Bottom of the lowest band, from local energies, in a face-centred cubic lattice with space group Fm3̄m

A particle in the infinite continuum has H = −∇² + V, where

V = −1.5 C₁ + 2.5 C₂
C₁ = cos(2x + 2y) + cos(2x − 2y) + cyclic
C₂ = cos 3x cos y cos z + cyclic

Lengths are in units of a/2π and energies of (2πħ/a)²/2m, for a cube of side a. Reciprocal vectors G = (h, j, l) have integer entries that are all even or all odd, and |G|² = h² + j² + l². Bound the least energy E₀, which is measured from V's mean. “+ cyclic” adds the two images, under x → y → z → x, of all the terms before it in its sum.

Bounds are rounded outwards (lower ones down, upper ones up). Percentages come from the printed numbers.

Term by term, V ≥ v = −(1.5×6 + 2.5×3) = −16.5. To improve on E₀ ≥ −16.5, write H = (∇ + ∇S)†·(∇ + ∇S) + ε, with S real and periodic. Here ε = V + ∇²S − |∇S|² is the local energy of exp(−S). The first term is nonnegative and annihilates exp(−S), so min ε ≤ E₀ ≤ max ε (Barta).

Build S from C₁ and C₂. Each symmetrized wave C below has −∇²C = tC, so its coefficient in ∇Cᵢ·∇Cⱼ is that in CᵢCⱼ times (tᵢ + tⱼ − t)/2.

wave | t | size at most
C₁ | 8 | 6
C₂ | 11 | 3
C₃ = cos x cos y cos z | 3 | 1
C₄ = cos 2x + cos 2y + cos 2z | 4 | 3
C₅ = cos 2x cos 2y cos 2z | 12 | 1
C₆ = cos 4x + cos 4y + cos 4z | 16 | 3
C₇ = cos 3x cos 3y cos z + cyclic | 19 | 3
C₈ = cos 4x cos 2y + cos 4x cos 2z + cyclic | 20 | 6
C₉ = cos 4x cos 2y cos 2z + cyclic | 24 | 3
C₁₀ = cos 5x cos y cos z + cyclic | 27 | 3
C₁₁ = cos 3x cos 3y cos 3z | 27 | 1
C₁₂ = cos(4x + 4y) + cos(4x − 4y) + cyclic | 32 | 6
C₁₃ = cos 5x cos 3y cos z + cos 5x cos y cos 3z + cyclic | 35 | 6
C₁₄ = cos 6x + cos 6y + cos 6z | 36 | 3
C₁₅ = cos 4x cos 4y cos 2z + cyclic | 36 | 3
C₁₆ = cos 6x cos 2y + cos 6x cos 2z + cyclic | 40 | 6
C₁₇ = cos 6x cos 2y cos 2z + cyclic | 44 | 3

C₁² = 3 + 2 C₁ + 2 C₆ + 4 C₉ + (1/2) C₁₂, so |∇C₁|² = 24 + 8 C₁ − 16 C₉ − 4 C₁₂
C₁C₂ = 3 C₃ + (3/2) C₂ + C₇ + C₁₀ + (3/2) C₁₁ + (1/2) C₁₃, so ∇C₁·∇C₂ = 24 C₃ + 6 C₂ − 4 C₁₀ − 6 C₁₁ − 4 C₁₃
C₂² = 3/8 + (1/4) C₄ + (3/16) C₁ + (3/4) C₅ + (1/4) C₈ + (1/2) C₉ + (1/8) C₁₂ + (1/8) C₁₄ + (1/4) C₁₅ + (1/8) C₁₆ + (1/8) C₁₇, so |∇C₂|² = 33/8 + (9/4) C₄ + (21/16) C₁ + (15/4) C₅ + (1/4) C₈ − (1/2) C₉ − (5/8) C₁₂ − (7/8) C₁₄ − (7/4) C₁₅ − (9/8) C₁₆ − (11/8) C₁₇

For S = s₁C₁ + s₂C₂, ε has mean −24 s₁² − 4.125 s₂², and its terms include C₁ times −1.5 − 8 s₁ − 8 s₁² − 1.3125 s₂² and C₂ times 2.5 − 11 s₂ − 12 s₁s₂.

The coefficients −0.1875 and 5/22 would make ∇²S cancel V. Tuned for a term-by-term estimate, S = −0.033 C₁ + 0.23 C₂ gives
ε = −0.2443485 − 1.31414325 C₁ + 0.06108 C₂ + 0.36432 C₃ − 0.119025 C₄ − 0.198375 C₅ − 0.013225 C₈ + 0.043874 C₉ − 0.06072 C₁₀ − 0.09108 C₁₁ + 0.0374185 C₁₂ − 0.06072 C₁₃ + 0.0462875 C₁₄ + 0.092575 C₁₅ + 0.0595125 C₁₆ + 0.0727375 C₁₇.
The waves add up to at most 11.053 in size, so E₀ ≥ −11.30.

Tuned for the true minimum, S = −0.16 C₁ + 0.19 C₂ gives
ε = −0.7633125 − 0.47218125 C₁ + 0.7748 C₂ + 1.4592 C₃ − 0.081225 C₄ − 0.135375 C₅ − 0.009025 C₈ + 0.42765 C₉ − 0.2432 C₁₀ − 0.3648 C₁₁ + 0.1249625 C₁₂ − 0.2432 C₁₃ + 0.0315875 C₁₄ + 0.063175 C₁₅ + 0.0406125 C₁₆ + 0.0496375 C₁₇.
Subdivision proves −5.21 ≤ ε ≤ 0.7 everywhere.

Since min ε is concave in S, it can be maximized numerically, and then proved by subdivision. The listed waves join S in order of their terms' sizes in the last ε above. The shortfall is measured from the upper end of −3.364 ≤ E₀ ≤ −3.363, which Ritz's method and a Schur complement give in 863 fully symmetric functions (the ground state is positive, so it has that symmetry).

waves in S | rounded coefficients of C₁, C₂ | E₀ ≥ | relative shortfall | time
C₁ and C₂ | −0.16, 0.19 | −5.20 | 55% | 1.6 s
+ C₃, C₁₃ | −0.12, 0.18 | −4.24 | 26% | 0.7 s
+ C₉, C₁₀, C₁₂ | −0.15, 0.11 | −3.88 | 15% | 0.9 s
+ C₄, C₁₁, C₁₅, C₁₆, C₁₇ | −0.20, 0.035 | −3.74 | 11% | 0.9 s

Second-order perturbation theory gives −1.5²×3/8 − 2.5²×(3/8)/11 ≈ −1.057, which is provably too high, by about 69% of |E₀|.

Scale V by λ, and compare the first row's bound and relative shortfall with those of the Schur complement on the 5 functions of least t, which lowers λV among the rest to a floor proved afresh for each λ. Barta's bounds use the unrounded coefficients.

λ | E₀ at most | floor of λV | rounded coefficients in S | Barta | Schur
0.25 | −0.07607 | −4.125 | −0.056, 0.063 | −0.2773 (265%) | −0.07622 (0.20%)
1 | −3.363 | −16.5 | −0.16, 0.19 | −5.20 (55%) | −6.52 (94%)
4 | −37.4 | −66 | −0.33, 0.41 | −39.6 (5.9%) | −59.9 (60%)
16 | −204.9 | −264 | −0.67, 0.85 | −207.2 (1.1%) | −283 (38%)

Barta's bound is the higher only at λ = 1, 4 and 16.